Searching for the best lower bound from a fixed number of operators: 6 electrons in 5 orbitals of 2-azetidinone with its C2–C3 bond stretched to 2.30 Å

2-azetidinone (C₃H₅NO, SMILES O=C1CCN1, with its heavy atoms numbered from the left), with its C2–C3 bond stretched from 1.53 to 2.30 Å. Its heavy atoms lie in the xy plane. Bond lengths in Å: O–C2 1.18; C2–N 1.32. We keep 6 electrons in 5 localized RHF/6-31G orbitals, and freeze the other 32. Filled in the mean field: 1 = πz(O–C2), 2 = p(O), 3 = σ(C2–C3). Empty: 4 = σ*(O–C2–C3), 5 = πz*(O–C2–N).

Let a_p and b_p remove an up and a down electron from orbital p, and E_pq = a_p†a_q + b_p†b_q. Then H = Σ h_pq E_pq + ½ Σ (pq|rs) (E_pq E_rs − δ_qr E_ps) is defined by these rounded integrals, with h_pq = h_qp and (pq|rs) = (qp|rs) = (rs|pq). Any others are set to zero. That can drop small repulsion integrals, apart from their mean field, which we add to h. With that and the rounding, this H is only a model of the active space. Energies are in millihartree.
h11 = −2881, h22 = −2860, h33 = −1941, h44 = −1887, h55 = −2125, h15 = −253, h23 = 216, h24 = 251, h34 = 356
(11|11) = 635, (11|22) = 589, (11|33) = 273, (11|44) = 348, (11|55) = 481, (22|22) = 665, (22|33) = 269, (22|44) = 355, (22|55) = 436, (33|33) = 468, (33|44) = 444, (33|55) = 349, (44|44) = 466, (44|55) = 397, (55|55) = 531
(12|12) = 28, (13|13) = 6, (14|14) = 9, (15|15) = 126, (23|23) = 18, (24|24) = 74, (25|25) = 10, (34|34) = 147, (35|35) = 20, (45|45) = 21
(11|15) = 119, (11|23) = −36, (11|24) = −101, (11|34) = −93, (22|15) = 124, (22|23) = −32, (22|24) = −132, (22|34) = −80, (33|15) = −56, (33|23) = −6, (33|24) = 62, (33|34) = −15, (44|15) = −32, (44|23) = −15, (44|24) = 34, (44|34) = −36, (55|15) = −28, (55|23) = −44, (55|24) = −15, (55|34) = −126
(12|13) = −2, (12|14) = −7, (12|25) = 12, (12|35) = 4, (12|45) = −10, (13|14) = −5, (13|25) = 2, (13|35) = −10, (13|45) = 10, (14|25) = −8, (14|35) = 9, (14|45) = −7, (15|23) = 10, (15|24) = −73, (15|34) = 27, (23|34) = 48, (24|34) = 8, (25|35) = −4, (35|45) = −19

E₀ is the lowest energy of this finite-basis H for 6 electrons with total spin 0. ⟨H⟩ is linear in the moments γ_pq = ⟨E_pq⟩ and Γ(pq|rs) = ⟨E_pq E_rs⟩ − δ_qr γ_ps, the spin-free one- and two-electron reduced density matrices (RDMs). As H is real, we can take the state to be real, with γ_pq = γ_qp and Γ(pq|rs) = Γ(rs|pq) = Γ(qp|sr). Minimizing ⟨H⟩ over all values of the moments that meet a chosen set of necessary conditions is a semidefinite program, and gives a lower bound (the variational 2-RDM method, or bootstrap).

Our operators are the excitations E_pq, the triplet excitations M_pq = √6 b_p†a_q, the singlet pairs S_pq = b_q a_p + b_p a_q, the triplet pairs T_pq = √6 a_q a_p, the hole pairs S† and T†, and c_p = √2 a_p and c†. The square roots only clear fractions. Averaging a state over all directions of its spin leaves γ and Γ unchanged, so we always do so, for trial states too. Then γ and Γ determine the averages of our operators' products. Normal ordering gives
⟨M_pq†M_rs⟩ = 3δ_pr γ_qs − Γ(qp|rs) − 2Γ(qs|rp)
⟨S_pq†S_rs⟩ = Γ(pr|qs) + Γ(ps|qr)

The N-representability conditions that we impose are:
- Sum rules, two for the number of electrons and one for the total spin: Σ γ_pp = 6, Σ_r Γ(pq|rr) = 5γ_pq and Σ_r Γ(pr|rq) = −γ_pq.
- Box bounds: 0 ≤ γ_pp ≤ 2, 0 ≤ Γ(pp|qq) ≤ 4, and any other γ is within ±1 and Γ within ±2.
- ⟨A†A⟩ ≥ 0 for each single operator A above.
- The square O†O has ⟨O†O⟩ ≥ 0 for every real combination O of the operators in a chosen basis, so that their moment matrix ⟨A†B⟩ is positive semidefinite. It has a block for each type of operator, and the constant 1 counts as type E. Complete blocks give the P (S, T), Q (S†, T†) and G (E, M) conditions.

This H is small enough to diagonalize, so we do that first. To make a trial state, we take the main kets of the exact lowest state, and optimize and round their amplitudes. This trial state, which we don't normalize, gives an upper bound. In its kets, pq creates the singlet pair a_p†b_q† + a_q†b_p†, and pp creates a_p†b_p†.
ψ = 500|11 22 33⟩ − 113|11 22 44⟩ − 56|22 33 55⟩ − 30|11 33 44⟩ + 26|11 23 44⟩ + 26|15 24 33⟩ − 17|15 22 33⟩ + 15|22 44 55⟩ + 12|13 22 45⟩ + 11|24 33 55⟩ + 9|15 22 44⟩ − 9|15 33 44⟩ − 7|11 22 34⟩ − 7|11 22 55⟩ + 6|11 24 33⟩ − 4|11 23 55⟩ + 4|15 23 44⟩ − 3|12 33 45⟩
Its energy is U ≈ −9246.186, and its correlation energy, counted from its first ket, is 70. The orbitals hold 1.96, 1.97, 1.90, 0.13 and 0.04 electrons. By the gap we mean U minus the lower bound, and by a gain or loss a rise or fall of the lower bound. We also solve with complete blocks beforehand, and use that bound and E₀ to judge our progress and decide when to stop.

We start with the operators that come nearest to annihilating ψ, those whose ⟨A†A⟩ in ψ is under 0.7 times its average over all states with this number and spin:
Block E: all but the constant, E11, E22, E33, E41, E42, E43, E51, E52 and E53
Block M: all but M41, M42, M43, M51, M52 and M53
Block S: all but S11, S12, S13, S22, S23 and S33
Block S†: all but S44†, S45† and S55†
Block T: all but T12, T13 and T23
Block T†: all but T45†
Block c: c4, c5
Block c†: c1†, c2†, c3†
The bound is then −10464.

We may add 13 operators, and want the smallest gap. We first choose them greedily. At each step we look for single operators or small groups that would rule out the current minimizer, and shortlist them, mainly by cheap estimates that use ψ. We try each candidate by solving again, and keep the one that raises the bound most per operator. Those that we show or work through are picked afterwards: the winner, and a sample that favours large gains and violations. Choices are made before rounding, and ties or very near ties are broken arbitrarily. Gains, losses and computed bounds follow from the rounded gaps, so a very small gain or loss shows as zero. Moments, matrix entries, weights and other diagnostics are each rounded from unrounded values, so they can disagree in the last digits, or show as zero when small. Numbers are computed in floating point unless they are called proved. Proved bounds are rounded outwards, and the windows between them come from the printed numbers, as do percentages. By the minimizer we mean the optimal moments, taken near their analytic centre if they aren't unique.

In tables, O combines the new operators, and perhaps some already in the basis, so that its square has a negative average at the minimizer.

Steps 1 to 7, showing only what we keep:
step | gap | add | O | ⟨O†O⟩ | in ψ | gain
1 | 1218 | E51 | E15 − E24 + E51 | −6.0 | 1.3 | 573
2 | 645 | S44† | S33† + S44† + 0.9 S22† | −12 | 1.9 | 434
3 | 210.8 | E53 | E25 − E53 − 0.9 E35 | −5.7 | 1.8 | 85.8
4 | 125.0 | M52 | M25 − 0.7 M52 | −5.6 | 2.9 | 56.6
5 | 68.4 | E42 | E15 − 0.3 E42 + 0.3 E51 | −0.076 | 0.16 | 13.4
6 | 55.0 | S45† | S12† − 0.4 S45† | −0.42 | 0.21 | 13.3
7 | 41.7 | S55† | S11† + 0.3 S55† | −0.28 | 0.14 | 12.8

The dual solution is a certificate: it writes ⟨H⟩ as the bound plus nonnegative terms, such as weighted squares. A term's slack is its value in ψ, so the slacks add up to the gap and show where the bound, or ψ, falls short. In a tight certificate, an operator's square can therefore have a large weight only if the operator nearly annihilates ψ. A certificate's split into squares isn't unique, so squares that we quote in different places can come from different splits.

Step 8. The gap is 28.87. We try 22 candidates, and show 8.
Terms with most slack, taking at most one from each block: the square of E15 − 0.82 E24 + 0.37 E34 + 0.36 E51 + … with weight 117 has 12; the square of S15† − 0.93 S33† + 0.65 S34† − 0.35 S22† + … with weight 27 has 3.3; the square of T12† − 0.33 T25† − 0.27 T14† − 0.06 T13† + … with weight 165 has 2.5.
add | O | ⟨O†O⟩ | in ψ | gain
E22, E43 | E34 + 0.9 E15 + 0.4 E43 + 0.3 E51 + 0.2 E22 | −0.32 | 0.20 | 11.24
E33, E43 | E34 + 0.8 E15 + 0.3 E43 + 0.3 E51 + 0.2 E33 | −0.25 | 0.18 | 9.77
E43 | E34 + 0.5 E15 + 0.3 E43 + 0.2 E51 | −0.10 | 0.042 | 4.89
E52 | E14 + 0.4 E13 − 0.12 E53 + 0.1 E52 | −0.020 | 0.049 | 0.65
M41 | M45 + 0.9 M25 − 0.7 M21 − 0.4 M54 + 0.2 M41 | −0.093 | 0.22 | 0.62
M43 | M34 − 0.5 M44 − 0.3 M43 | −0.12 | 0.049 | 2.96
S13 | S35 − 0.8 S45 + 0.3 S14 + 0.1 S13 | −0.011 | 0.066 | 0.10
S33 | S44 + 0.7 S34 + 0.3 S33 | −0.21 | 0.060 | 4.30
We keep E22 and E43.

Step 9. The gap is 17.63. We try 15 candidates, and show 9.
Terms with most slack: the square of E15 − 0.86 E24 + 0.29 E51 − 0.23 E42 + … with weight 119 has 6.1; the square of T12† − 0.38 T25† − 0.23 T14† − 0.06 T13† + … with weight 176 has 2.6.
The minimizer has Γ(22|44) = 0.251 (0.220 in ψ) and Γ(24|44) = −0.028 (−0.003 in ψ; coefficient 68 in ⟨H⟩, counting every term with this moment). For A = M24, B = M44, C = M42 and D = M51,
⟨A†A⟩ = 3γ44 − 2Γ(22|44) − Γ(24|42) = 0.048
⟨A†B⟩ = −3Γ(24|44) = 0.085, ⟨B†B⟩ = 3γ44 − 3Γ(44|44) = 0.250
⟨A†C⟩ = −3Γ(24|24) = 0.258, ⟨B†C⟩ = 3γ24 − 3Γ(24|44) = −0.20, ⟨C†C⟩ = 3γ22 − 2Γ(22|44) − Γ(24|42) = 5.42
⟨A†D⟩ = −2Γ(14|25) − Γ(15|24) = 0.25, ⟨B†D⟩ = −2Γ(14|45) − Γ(15|44) = −0.06, ⟨C†D⟩ = −2Γ(12|45) − Γ(15|42) = 0.00, ⟨D†D⟩ = 3γ11 − 2Γ(11|55) − Γ(15|51) = 5.59
So O = A − 0.4B − 0.06C − 0.05D has ⟨O†O⟩ = −0.014, against 0.039 in ψ.
Adding M42 and M51 gains 1.12, and separately they gain 0.46 and 0.60.
Other candidates:
add | O | ⟨O†O⟩ | in ψ | gain
1 | E15 + 0.45 E22 − 0.2 E42 + 0.1 E51 − 0.8 | −0.022 | 0.022 | 5.18
E11 | E34 − 0.6 E55 − 0.5 E11 + 0.5 E22 + 0.5 E44 + 0.3 E43 | −0.015 | 0.069 | 0.93
E33 | E15 + 0.6 E22 − 0.6 E33 − 0.4 E44 − 0.2 E42 + 0.1 E51 | −0.093 | 0.039 | 9.65
E41 | E25 + 0.2 E41 | −0.021 | 0.046 | 1.12
M41 | M45 − 0.9 M21 + 0.6 M25 + 0.1 M41 | −0.034 | 0.061 | 0.67
M51 | M24 + 0.7 M15 + 0.3 M22 − 0.3 M34 − 0.1 M51 | −0.037 | 0.022 | 0.60
S33 | S44 + 0.2 S33 | −0.069 | 0.042 | 2.11
T45† | T12† + 0.1 T45† | −0.047 | 0.019 | 6.75
We keep E33, which counts the electrons in σ(C2–C3). The sum E33 + E44 counts the electrons in σ(C2–C3) and σ*(O–C2–C3) together, and that number fluctuates much less than its parts: its variance is 0.033 in ψ, against 0.19 for E33 alone. The new certificate has E33 in the square of E15 − 0.96 E24 + 0.52 E22 − 0.48 E33 − 0.43 E44 + …, with weight 119.

Steps 10 and 11, showing only what we keep:
step | gap | add | O | ⟨O†O⟩ | in ψ | gain
10 | 7.98 | T45† | T12† + 0.1 T45† | −0.036 | 0.019 | 2.79
11 | 5.19 | 1 | E44 + 0.95 E33 + 0.53 E22 + 0.3 E24 − 3 | −0.010 | 0.011 | 1.02

With 12 operators added, the bound is −9250.36 and the gap is 4.17. We stop here, because the gap is already small enough. From now on we allow only 12 operators, instead of 13.

Later choices can make earlier ones redundant, so we next try swaps. We take out each of the added operators in turn, try up to 20 likely others in its place, and list the best of them. For up to seven rounds we make the best swap, unless it gains very little. After the first round, a table may show only the best swap and a random sample of the others.

Swap 1. The gap is 4.17.
Slack in each block or other part of the certificate, leaving out any that rounds to zero: E 1.40, M 0.68, S 0.35, S† 1.20, T† 0.54.
Terms with most slack: the square of S11† + 0.94 S33† + 0.89 S22† + 0.35 S15† + … with weight 41 has 0.5; the square of E15 + 0.84 E34 − 0.5 E24 − 0.33 E55 + … with weight 113 has 0.5; the square of S34 − 0.95 S55 + 0.86 S15 + 0.18 S24 + … with weight 6.7 has 0.35.
take out | gap without it | put in | gap then
1 | 5.19 | E11 | 4.17
E22 | 4.38 | S11 | 3.96
E33 | 8.73 | E11 | 4.17
E42 | 17.74 | M42 | 17.22
E43 | 13.09 | S33 | 9.97
E51 | 27.53 | S11 | 26.83
E53 | 4.50 | S11 | 4.14
M52 | 4.17 | S11 | 3.76
S44† | 46.8 | S11 | 28.73
S45† | 13.80 | M51 | 7.48
S55† | 18.04 | M51 | 7.96
T45† | 6.50 | E52 | 5.93
Without M52, the minimizer has Γ(35|45) = 0.0138 (0.001 in ψ; coefficient −38 in ⟨H⟩), Γ(15|15) = −0.250 (−0.216 in ψ; coefficient 126 in ⟨H⟩), Γ(11|11) = 1.94, Γ(13|14) = −0.003, Γ(33|44) = 0.052, Γ(34|43) = −0.025 and Γ(55|55) = 0.0340. For O = S55 − 0.7 S34 + 0.1 S11,
⟨O†O⟩ = 2Γ(55|55) + 0.49[Γ(33|44) + Γ(34|43)] + 0.02Γ(11|11) − 2.8Γ(35|45) + 0.4Γ(15|15) − 0.28Γ(13|14) = 0.0680 + 0.0132 + 0.0388 − 0.0386 − 0.1000 + 0.0008 = −0.0178, against 0.018 in ψ.
We swap M52 for S11.

Swap 2. The gap is 3.76.
The off-diagonal moments that lower the minimizer's energy most, relative to ψ, are Γ(15|15) = −0.241 (−0.216 in ψ; coefficient 126 in ⟨H⟩), Γ(24|24) = −0.139 (−0.107 in ψ; coefficient 74 in ⟨H⟩) and Γ(22|24) = 0.020 (0.012 in ψ; coefficient −264 in ⟨H⟩).
take out | gap without it | put in | gap then
E22 | 3.96 | S33 | 3.68
E33 | 8.48 | E11 | 3.76
E42 | 17.72 | M42 | 17.28
E51 | 26.83 | S33 | 26.43
S45† | 19.31 | M51 | 8.02
Without E22, the minimizer has Γ(45|45) = −0.014 (0.004 in ψ; coefficient 21 in ⟨H⟩), Γ(35|35) = −0.063 (−0.03 in ψ; coefficient 20 in ⟨H⟩), Γ(11|11) = 1.93, Γ(13|13) = 0.01, Γ(14|14) = −0.01, Γ(15|15) = −0.244, Γ(33|33) = 1.89, Γ(34|34) = −0.425, Γ(44|44) = 0.114 and Γ(55|55) = 0.043. For O = S55 + 0.9 S44 + 0.2 S33 + 0.1 S11,
⟨O†O⟩ = 2Γ(55|55) + 1.62Γ(44|44) + 0.08Γ(33|33) + 0.02Γ(11|11) + 3.6Γ(45|45) + 0.8Γ(35|35) + 0.4Γ(15|15) + 0.72Γ(34|34) + 0.36Γ(14|14) + 0.08Γ(13|13) = 0.460 (diagonal) − 0.507 (cross terms) = −0.047, against 0.034 in ψ.
We swap E22 for S33.

Swap 3. The gap is 3.68.
take out | gap without it | put in | gap then
1 | 10.66 | E11 | 4.09
E33 | 9.46 | E22 | 6.55
E42 | 17.70 | S22 | 17.02
E43 | 9.66 | S22 | 9.16
E51 | 27.35 | E11 | 26.43
E53 | 4.13 | E11 | 3.82
S11 | 4.19 | E11 | 3.94
S33 | 3.96 | E11 | 3.76
S44† | 14.15 | S22 | 10.93
S45† | 19.28 | M51 | 8.06
S55† | 29.71 | S22 | 9.79
T45† | 5.99 | E52 | 5.55
These swaps would gain very little, if anything, so we stop.

A greedy search favours the blocks that it has already opened. So for each block that lacks more than 5 operators at the start, we also try filling it first, and using the others only once it stops gaining. In both stages we undo any last steps that gain little per operator. These are the operators picked, with the gap after each:
Block E first: E51 → 645; E43 → 393; E42 → 236.2; E53 → 151.0; E52 → 103.1; E41 → 84.8; the constant and E33 → 46.7; S44† → 22.25; S55† → 11.97; S45† → 6.09; T45† → 4.24.
Block M first: M43 → 879; M51 → 622; M41 → 403; M42 → 250.1; M52 → 181.6; M53 → 138.6; E51 → 81.6; S44† → 51.1; E42 → 31.1; E11 and E33 → 16.72; E43 → 11.24.
Block S first: S33 → 930; S11 → 706; S22 → 551; S13 → 481; S12 → 418; S23 → 370; E51 → 97.9; S44† → 55.4; E42 → 29.85; E11, E33 and E43 → 12.01.
We also try a beam search, with a tighter shortlist. It extends each basis by only its most promising candidates, and keeps the best four such bases of each size, counting those with equal gaps as one. It picks these, with the gap after each: E51 → 645; S44† → 210.8; S55† → 127.8; S45† → 48.7; T45† → 38.4; E11 and E42 → 16.78; E43 → 11.45; the constant → 7.60; E22 → 4.50; S11 → 4.14; E53 → 3.76.

We can also work downwards, by completing blocks and then repeatedly dropping the new operators that the certificate needs least, until few enough are left:
blocks completed | new operators | gap with them all | left after pruning | gap
all | 34 | 2.340 | 1, E33, E42, E51, M42, M43, S22, S33, S44†, S45†, S55†, T45† | 9.03

The best choice that we kept is the constant, E33, E42, E43, E51, E53, S11, S33, S44†, S45†, S55† and T45†, with a gap of 3.68 against the greedy 4.17. It has 10 operators in common with the greedy choice.

Completing every block, which gives all of P, Q and G, would leave a gap of 2.340. Adding the T1 and T2 conditions as well, ⟨O†O + OO†⟩ ≥ 0 for every cubic O, would leave 0.257.

The sum-of-squares certificate for the conditions that we chose, rounded to rational numbers and verified in exact arithmetic, proves E₀ ≥ −9249.87. These are some of its main squares:
weight | operator | slack
201 | E15 − 0.67 E24 − 0.51 E33 + 1.11 + … | 0.39
146 | E34 + 0.39 E44 + 0.39 E33 − 0.76 + … | 0.44
104 | S22† − 0.39 S24† + 0.1 S11† − 0.08 S23† + … | 0.22
89 | S11† + 0.32 S15† + 0.12 S55† − 0.06 S23† + … | 0.11
74 | S33† + 0.28 S24† + 0.24 S44† + 0.21 S34† + … | 0.08
41 | T25† − 0.69 T14† − 0.35 T35† + 0.03 T13† + … | 0.11
Since E15 puts an electron into the nearly full πz(O–C2), it nearly annihilates ψ, and its square averages to only 0.057 there.
The sum E33 + E44 counts the electrons in σ(C2–C3) and σ*(O–C2–C3) together, and that number fluctuates much less than its parts: its variance is 0.033 in ψ, against 0.23 for E44 alone.
Since S22† puts an electron into the nearly full p(O), it nearly annihilates ψ, and its square averages to only 0.016 there.

With the trial state, we have proved −9249.87 ≤ E₀ ≤ −9246.18, a window of 3.69, or 5.3% of ψ's correlation energy. Our earlier diagonalization gave E₀ ≈ −9246.42, so the lower bound is off by 3.45 and the upper by 0.24.